A particle in a wavy disc with the harmonics 2, 3 and 5

A hard wall follows (0.8ρ cos t, ρ sin t), with ρ = 1 + 0.1 cos 2t + 0.05 cos 3t − 0.05 cos 5t. Bound the lowest eigenvalue λ of the continuum −∇² inside.

Bounds, including those on the sums u and v, are rounded outwards (lower ones down, upper ones up). Percentages come from the printed bounds.

The area is 0.806π, so Faber–Krahn gives λ ≥ 7.175. In polar coordinates, these two sums solve −∇²ψ = k²ψ exactly, for k = 2.65 and 2.77:

u = J₀(2.65r) + 0.03 J₁(2.65r) cos θ − 0.05 J₂(2.65r) cos 2θ + 0.13 J₃(2.65r) cos 3θ + 0.01 J₄(2.65r) cos 4θ − 3.7 J₅(2.65r) cos 5θ
v = J₀(2.77r) − 0.01 J₁(2.77r) cos θ + 0.03 J₂(2.77r) cos 2θ + 0.28 J₃(2.77r) cos 3θ − 0.11 J₄(2.77r) cos 4θ − 3.3 J₅(2.77r) cos 5θ

Along the part of the wall that symmetry doesn't repeat, with each term rounded to three decimals and left out if that gives zero:

t | r, θ | u on the wall | v on the wall
0° | 0.880, 0.0° | 0.038 + 0.016 − 0.021 + 0.024 + 0.001 − 0.053 = 0.005 | −0.017 − 0.005 + 0.013 + 0.057 − 0.007 − 0.057 = −0.016
15° | 0.904, 18.5° | 0.005 + 0.015 − 0.017 + 0.015 + 0.003 = 0.021 | −0.050 − 0.005 + 0.011 + 0.034 − 0.002 + 0.003 = −0.009
30° | 0.934, 35.8° | −0.036 + 0.012 − 0.007 − 0.008 − 0.001 + 0.069 = 0.029 | −0.091 − 0.004 + 0.004 − 0.020 + 0.007 + 0.075 = −0.029
45° | 0.906, 51.3° | 0.003 + 0.010 + 0.005 − 0.023 − 0.001 + 0.014 = 0.008 | −0.053 − 0.003 − 0.003 − 0.055 + 0.007 + 0.015 = −0.092
60° | 0.835, 65.2° | 0.104 + 0.007 + 0.013 − 0.021 − 0.034 = 0.069 | 0.049 − 0.002 − 0.008 − 0.049 + 0.001 − 0.038 = −0.047
75° | 0.820, 77.9° | 0.126 + 0.004 + 0.018 − 0.012 − 0.033 = 0.103 | 0.072 − 0.001 − 0.011 − 0.029 − 0.004 − 0.036 = −0.009
90° | 0.900, 90.0° | 0.010 + 0.021 + 0.001 = 0.032 | −0.045 − 0.013 − 0.008 = −0.066
105° | 0.985, 102.1° | −0.102 − 0.003 + 0.021 + 0.018 + 0.001 + 0.076 = 0.011 | −0.155 + 0.001 − 0.013 + 0.043 − 0.007 + 0.082 = −0.049
120° | 0.978, 114.8° | −0.093 − 0.006 + 0.015 + 0.029 + 0.070 = 0.015 | −0.146 + 0.002 − 0.009 + 0.069 + 0.002 + 0.076 = −0.006
135° | 0.906, 128.7° | 0.003 − 0.010 + 0.005 + 0.023 − 0.001 − 0.014 = 0.006 | −0.053 + 0.003 − 0.003 + 0.055 + 0.007 − 0.015 = −0.006
150° | 0.860, 144.2° | 0.067 − 0.013 − 0.006 + 0.007 − 0.048 = 0.007 | 0.012 + 0.004 + 0.004 + 0.016 + 0.006 − 0.052 = −0.010
165° | 0.867, 161.5° | 0.057 − 0.015 − 0.017 − 0.013 − 0.002 = 0.010 | 0.001 + 0.005 + 0.010 − 0.031 − 0.002 − 0.002 = −0.019
180° | 0.880, 180.0° | 0.038 − 0.016 − 0.021 − 0.024 + 0.001 + 0.053 = 0.031 | −0.017 + 0.005 + 0.013 − 0.057 − 0.007 + 0.057 = −0.006

A fine grid with a bound on the second derivative proves u ≥ 0.0036 and v ≤ −0.0045 on the whole wall. As v(0) = 1, a nodal domain of v lies inside, so λ ≤ 2.77² = 7.6729. If u were negative somewhere inside, that nodal domain would have the level 2.65², and so by Faber–Krahn an area of at least 0.8235π. The area 0.806π is too small. So u is positive, and by Barta λ ≥ 2.65² = 7.0225, which falls short of the first bound. Linear programs for the coefficients, which must leave a margin for the gaps in the grid, give:

highest order | lower | upper | gap/upper | time
0 | 5.84 | 8.75 | 33% | 0.2 s
1 | 6.03 | 8.52 | 29% | 0.4 s
2 | 6.45 | 8.20 | 21% | 0.3 s
4 | 6.49 | 8.12 | 20% | 0.4 s
7 | 7.18 | 7.52 | 4.5% | 0.5 s
11 | 7.26 | 7.45 | 2.6% | 0.8 s
17 | 7.324 | 7.382 | 0.79% | 1.2 s

The best lower bound, 7.324, beats Faber–Krahn by 2.1%.